Ground-state bootstrap of coupled anharmonic modes

On the whole of ℝ², with ħ = 1, H = ½(p_x² + p_y²) + V and
  V = −0.5x² + 0.5x⁴ + 0.5y⁴ + 0.1x²y² − 0.25x³y.
Bound the ground energy E₀ on both sides.

Bounds, including derived ones, are rounded outwards (lower ones down, upper ones up). Widths, growth factors and percentages come from the printed numbers, and keep two significant digits.

The ground state is invariant under (x, y) → (−x, −y). The partial derivatives of V are
  V_x = 2x³ − 0.75x²y + 0.2xy² − x
  V_y = −0.25x³ + 0.2x²y + 2y³
Stationarity, ⟨[H, O]⟩ = 0, gives
  O = xp_x: ⟨p_x²⟩ = 2⟨x⁴⟩ − 0.75⟨x³y⟩ + 0.2⟨x²y²⟩ − ⟨x²⟩
  O = yp_y: ⟨p_y²⟩ = −0.25⟨x³y⟩ + 0.2⟨x²y²⟩ + 2⟨y⁴⟩
  O = xp_y − yp_x: −0.25⟨x⁴⟩ − 1.8⟨x³y⟩ + 0.75⟨x²y²⟩ + 1.8⟨xy³⟩ + ⟨xy⟩ = 0
So E₀ = ⟨ε⟩, with ε = 1.5x⁴ − 0.75x³y + 0.3x²y² + 1.5y⁴ − x².

Every state has ⟨O†O⟩ ≥ 0, and the ground state also has ⟨O†[H, O]⟩ ≥ 0, as O cannot lower its energy. For O = ∂_x + W, with a polynomial W, these are ⟨P⟩ ≥ 0 and ⟨N⟩ ≥ 0, where
  P = xV_x + W² − W_x, N = ½V_xx − 2WV_x + 0.5|∇W|², and likewise in the other variables.

From below:
  O = ∂_x + 0.7x − 0.1y: P₁ = 2x⁴ − 0.75x³y + 0.2x²y² − 0.51x² − 0.14xy + 0.01y² − 0.7
  O = ∂_y − 0.1x + y: P₂ = −0.25x³y + 0.2x²y² + 2y⁴ + 0.01x² − 0.2xy + y² − 1
  ε − 0.5P₁ − 0.5P₂ = 0.5x⁴ − 0.25x³y + 0.1x²y² + 0.5y⁴ − 0.75x² + 0.17xy − 0.505y² + 0.85
This equals 0.44 + vᵀGv, where the positive pivots of G's Gaussian elimination show that it is a sum of squares:
  v = (y², xy, x², 1), G = [0.5, 0, 0.03, −0.2525; 0, 0.04, −0.125, 0.085; 0.03, −0.125, 0.5, −0.375; −0.2525, 0.085, −0.375, 0.41], pivots ≈ 0.50, 0.040, 0.11, 0.019
Hence E₀ ≥ 0.44.

From above:
  O = ∂_x + 2.3x: N₃ = −9.2x⁴ + 3.45x³y − 0.92x²y² + 7.6x² − 0.75xy + 0.1y² + 2.145
  O = ∂_y + 2.1y: N₄ = 1.05x³y − 0.84x²y² − 8.4y⁴ + 0.1x² + 3y² + 2.205
  −ε − 0.18N₃ − 0.24N₄ = 0.156x⁴ − 0.123x³y + 0.0672x²y² + 0.516y⁴ − 0.392x² + 0.135xy − 0.738y² − 0.9153
This equals −1.42 + vᵀGv:
  v = (y², xy, x², 1), G = [0.516, 0, 0.02, −0.369; 0, 0.0272, −0.0615, 0.0675; 0.02, −0.0615, 0.156, −0.196; −0.369, 0.0675, −0.196, 0.5047], pivots ≈ 0.52, 0.027, 0.016, 0.021
Hence E₀ ≤ 1.42.

Give weight 1 to x and y and weight 2 to each momentum. Both conditions, for all O up to a total weight, and stationarity, for products of two such O, form a semidefinite program in the moments. Its least and greatest ⟨H⟩ bound E₀, and its duals are checked exactly. The width between the bounds is relative to the zero-point energy, E₀ − min V ≈ 1.02.

constraints | free moments | lower | upper | width | seconds
⟨V⟩ with position moments only | 8 | −0.1461 | none | — | 0.01
weight 2, without ⟨O†[H, O]⟩ ≥ 0 | 7 | 0.465 | none | — | 0.01
weight 2 (8 operators) | 7 | 0.465 | 1.378 | 0.90 | 0.02
weight 3 (16 operators) | 15 | 0.8633 | 0.934 | 0.069 | 0.04
weight 4 (30 operators) | 24 | 0.869235 | 0.8710 | 0.0017 | 0.1
weight 5 (50 operators) | 39 | 0.86926844 | 0.8692733 | 4.8×10⁻⁶ | 0.4
weight 6 (80 operators) | 55 | 0.86926858 | 0.86926863 | 4.9×10⁻⁸ | 1

Trial states give E₀ ≤ 0.8751 (Hartree product) and E₀ ≤ 0.86926859 (44 oscillator states a variable). The bootstrap's upper bound passes the first at weight 4.

With constraints left out at weight 4, each bound's distance from the opposite end of the best interval, [0.86926858, 0.86926859], grows by the factor in brackets:

restriction | lower | upper
momenta appear in no product | 0.857 (×370) | 1.362 (×280)
no product of two momenta | 0.86896 (×9.2) | 0.8711 (×1.1)
⟨O†[H, O]⟩ ≥ 0 only to weight 3, stationarity kept | 0.8633 (×180) | 0.934 (×37)
no O of weight 4 acts on x | 0.8648 (×130) | 0.919 (×29)
no O of weight 4 acts on y | 0.8676 (×50) | 0.898 (×17)

The same constraints bound other means. The further columns are uncertified.

mean of | certified at weight 4 | a loose optimum at weight 2, without ⟨O†[H, O]⟩ ≥ 0 | Hartree product state
x² | [0.4468, 0.4511] | 0.7309 | 0.44
y² | [0.3582, 0.3593] | 0.49 | 0.36
xy | [0.03411, 0.03502] | 0.073 | 0 within 10⁻⁴
x⁴ | [0.5204, 0.5230] | 0.5564 | 0.50
p_x² | [0.5915, 0.5931] | 0.35 | 0.60

The loose optimum has ⟨x⁴⟩/⟨x²⟩² = 1.04, while the true ratio is in [2.557, 2.620]. The covariance of x and y is in [0.03411, 0.03502], so they are correlated. A Gaussian with variances 0.41 and 0.34 gives E₀ ≤ 0.9071, above the best upper bound by 3.7% of the zero-point energy.